Binary alloy on the pyrochlore lattice, with V₁ and V₃

The infinite pyrochlore lattice has sites (0,0,0), (1,1,0), (1,0,1), (0,1,1), repeated with periods (2,2,0), (2,0,2) and (0,2,2), with metric R² = x² + y² + z². Each site has an occupation n = 0 or 1, and H = Σ V nᵢnⱼ, counting each pair once, with couplings labelled by symmetry class. A solute atom has n = 1, and a host atom n = 0.

class | R² | example | pairs per site
1 | 2 | (0,0,0) to (1,1,0) | 3
3 | 8 | (0,0,0) to (−2,2,0), no site at its midpoint | 3

Bound the least energy per site E₀ at each concentration θ from 0 to 1/2, for (V₁, V₃) = (−2, 1).

With spatial averages θ = ⟨n⟩ and P = ⟨nᵢnⱼ⟩, the energy per site is E = 3V₁P₁ + 3V₃P₃. An inequality that holds in every state of a small cluster can be averaged over all the cluster's symmetry images. That makes it a linear constraint on these moments in any configuration, periodic or not. Below, a, b, c, … are the values on a cluster's sites, in order, and brackets give the classes of their pairs. Coexisting domains of two structures attain the chord between their points (θ, E). Kanamori's method proves a chord to be E₀ by writing E minus the chord as a sum of nonnegative terms.

For (−2, 1), E = −6P₁ + 3P₃. A search of periodic cells suggests these structures, with moments (θ, P₁, P₃):
I: the pure host; (0, 0, 0); E = 0
II: solute atoms only where 9x + 7y + z ≡ 0, 2, 6, 8, 16 mod 24 (24-site cell, space group P-1); (11/24, 1/3, 1/8); E = −13/8
III: solute atoms only at (0,0,0), (1,1,0), (2,2,0), (3,3,0), (1,0,1), (0,1,1), (3,2,1), (0,3,3), with periods (2,0,2), (2,4,−2), (−2,4,2) (16-site cell, space group P2₁/m); (1/2, 3/8, 1/6); E = −7/4

On the equilateral triangle a (0,0,0), b (−2,2,0), c (−2,0,2) [all pairs in class 3], the integer N = a+b+c has ⟨N⟩ = 3θ and ⟨N²⟩ = 3θ + 6P₃, so (N−1)(N−2) ≥ 0 gives L₁ = 1 − 3θ + 3P₃ ≥ 0.
On a cluster of 12 sites, optimized weights (not listed), checked on all 2¹² states, give L₂ = 1 + 38θ − 67P₁ + 32P₃ ≥ 0.
On the 18-site cluster a (3,0,−1), b (2,1,−1), c (3,−1,0), d (4,0,0), e (1,1,0), f (2,2,0), g (2,−1,1), k (1,0,1), l (0,1,1), m (4,1,1), o (3,2,1), p (2,3,1), r (2,0,2), s (3,1,2), t (0,2,2), u (1,3,2), v (2,1,3), w (1,2,3), add these lines, whose means follow the arrows:
  6(e + f + k + o + r + s) + 3(a + b + c + d + g + l + m + p + t + u + v + w) → 72θ
  −2(ac + ad + cd + tu + tw + uw) − 3(be + bf + el + fp + gk + gr + kl + mo + ms + op + rv + sv) − 6(ab + cg + dm + ef + ek + fo + kr + lt + os + pu + rs + vw) → −120P₁
  3(ak + ao + bg + bm + ce + cs + df + dr + eu + ft + gm + kw + lp + lv + ow + pv + rt + su) + 2(es + fr + ko) → 60P₃
Over 2¹⁸ states the least sum is 0, so L₃ = 6θ − 10P₁ + 5P₃ ≥ 0.
Chord I–II is not proved: E − (−(39/11)θ − 9/407) = (3/407)L₁ + (6/407)L₂ + (204/407)L₃ ≥ 0 falls 9/407 short, at moments (15/37, 31/111, 8/111) for which no structure was found.
On (−1,−1,0), (0,0,0), (1,0,1) [ab, bc in class 1; ac in a further class 2, with R² = 6], (a−b+c)(a−b+c−1) ≥ 0 gives θ − 2P₁ + P₂ ≥ 0. On a (0,0,0), b (−3,1,0), c (−2,2,0), d (0,1,1), e (−2,0,2) [ad, bc in 1; be, cd, de in 2; ac, ae, ce in 3; ab, bd in a further class 4, with R² = 10], N = a−b+c−d+e has ⟨N⟩ = θ and ⟨N²⟩ = 5θ − 4P₁ + 6P₃ − 6P₂, so N(N−1) ≥ 0 gives 2θ − 2P₁ + 3P₃ − 3P₂ ≥ 0. Adding these two with weights 3 and 1 cancels P₂ and leaves L₄ = 5θ − 8P₁ + 3P₃ ≥ 0.
Chord II–III is exact, as E − (−3θ − 1/4) = (1/4)L₁ + (3/4)L₄ ≥ 0.

The formation energies E + 3θ are −1/4 (II) and −1/4 (III). A linear program at fixed θ also bounds E₀, starting from the range that the one-site moment leaves each term alone (Fréchet's inequalities). The table gives its bound at the θ of II and III as larger clusters are admitted, and the worst gap there, relative to the 1 by which III beats a random arrangement with the same θ, which has E = −3/4.

θ | 11/24 | 1/2 | gap
each term alone (Fréchet) | −11/4 | −3 | 125%
plus L on ≤ 3 sites | −19/8 | −5/2 | 75%
plus L on ≤ 5 sites | −13/8 | −7/4 | 0
plus L on ≤ 12 sites | −13/8 | −7/4 | 0
plus L on ≤ 18 sites | −13/8 | −7/4 | 0

The searches whose results were kept took 0.7 s.